The magnetization curve of the spin-1 Heisenberg chain of linked triangles

Each cell n ∈ ℤ has spins aₙ, bₙ and cₙ of length 1 (ħ = 1), and

H = H₀ − h Sᶻ_total, with H₀ = Σₙ [aₙ·bₙ + bₙ·cₙ + aₙ·cₙ + 1.5 cₙ·aₙ₊₁].

Bound M, the ground state's Sᶻ per cell, for h ≥ 0.

Bounds on energies, M and h are rounded outwards (lower ones down, upper ones up). Widths come from the printed bounds.

Let e(h) be the ground-state energy per cell. At h = 4, the translates of

K = a₂·b₂ + b₂·c₂ + a₂·c₂ + 0.75 c₁·a₂ + 0.75 c₂·a₃ − 3.25 aᶻ₂ − 0.75 aᶻ₃ − 4 bᶻ₂ − 0.75 cᶻ₁ − 3.25 cᶻ₂

add up to H. The lowest sectors of K begin at −8.637 for total Sᶻ = 1 (45 states), −8.913 for 2 (30), −8.961 for 3 (15) and −8.541 for 4 (5). So e(4) ≥ −8.961.

Below, L ≤ e comes in the same way from clusters of up to seven spins, with optimized weights. These are separate certificates, which are not printed, and L(4) = −8.881 improves on the bound from K. A matrix-product state with ⟨H₀⟩ ≤ ε and magnetization m (both rounded safely) gives e ≤ U = ε − hm, rounded up. Reversing all spins shows that M ≥ 0 for h > 0. A ground state at h is a trial state at h′, so (h′ − h)M ≤ U(h) − L(h′), and the best h′ on each side gives the last column. A cluster certificate proves M = 3 for h > 6.001.

h | ε | m | U | L | proved M
0 | −4.5043 | 0 | −4.5043 | −4.573 | within ±0.30
0.5 | −4.3942 | 0.25 | −4.5192 | −4.65 | 0 to 0.80
1 | −3.9333 | 0.8681 | −4.8014 | −4.916 | 0.30 to 1.12
1.5 | −3.7916 | 1 | −5.2916 | −5.385 | 0.75 to 1.23
2 | −3.6326 | 1.084 | −5.8006 | −5.914 | 0.88 to 1.40
2.5 | −3.195 | 1.2778 | −6.3895 | −6.512 | 1.00 to 1.60
3 | −2.6053 | 1.4921 | −7.0816 | −7.196 | 1.16 to 1.80
3.5 | −1.8726 | 1.7174 | −7.8835 | −7.982 | 1.37 to 2.00
4 | −0.8059 | 2 | −8.8059 | −8.881 | 1.64 to 2.18
4.5 | −0.342 | 2.1048 | −9.8136 | −9.893 | 1.86 to 2.35
5 | 0.7535 | 2.3359 | −10.926 | −10.987 | 2.06 to 2.55
5.5 | 1.897 | 2.5535 | −12.1472 | −12.201 | 2.32 to 2.71
6 | 4.50001 | 3 | −13.49999 | −13.50001 | 2.59 to 3
6.5 | 4.5 | 3 | −15 | −15 | 3

The trial magnetization rises at every step of this grid until it saturates.

At h = 3, the rows 2 and 4 give (−5.914 + 7.0816)/1 ≤ M ≤ (−7.0816 + 8.881)/1. That interval depends on the cluster (a run of sites in the order a₁, b₁, c₁, a₂, …) as follows. The row c₁…a₃ beats the −8.961 of K on the same cluster, because K has simple weights in place of the optimal ones.

best of up to three clusters of each length, by the sum of both L | L(2) | L(4) | M(3) | width, as a part of saturation | time
a₁…a₂ | −6.148 | −9.062 | 0.93 to 1.99 | 35% | 0.04 s
c₁…a₃ | −6.008 | −8.956 | 1.07 to 1.88 | 27% | 0.08 s
a₁…c₂ | −5.983 | −8.935 | 1.09 to 1.86 | 26% | 0.2 s
first table (up to 7 spins) | −5.914 | −8.881 | 1.16 to 1.80 | 21% | 0.7 s

The rounded table can't prove an exactly flat plateau, but it limits how wide one can be. A state of magnetization M has ⟨H₀⟩ ≥ L + hM for every row of the first table. To be a ground state it must lie at or below every trial energy, which is possible only between the fields listed here for chosen values of M.

M | ⟨H₀⟩ ≥ | lowest h | highest h
0 | −4.573 | 0 | (−4.3942 + 4.573)/0.25 ≤ 0.72
1 | −3.885 | (−3.885 + 4.3942)/(1 − 0.25) ≥ 0.67 | (−3.195 + 3.885)/(1.2778 − 1) ≤ 2.49
2 | −0.881 | (−0.881 + 1.8726)/(2 − 1.7174) ≥ 3.50 | (0.7535 + 0.881)/(2.3359 − 2) ≤ 4.87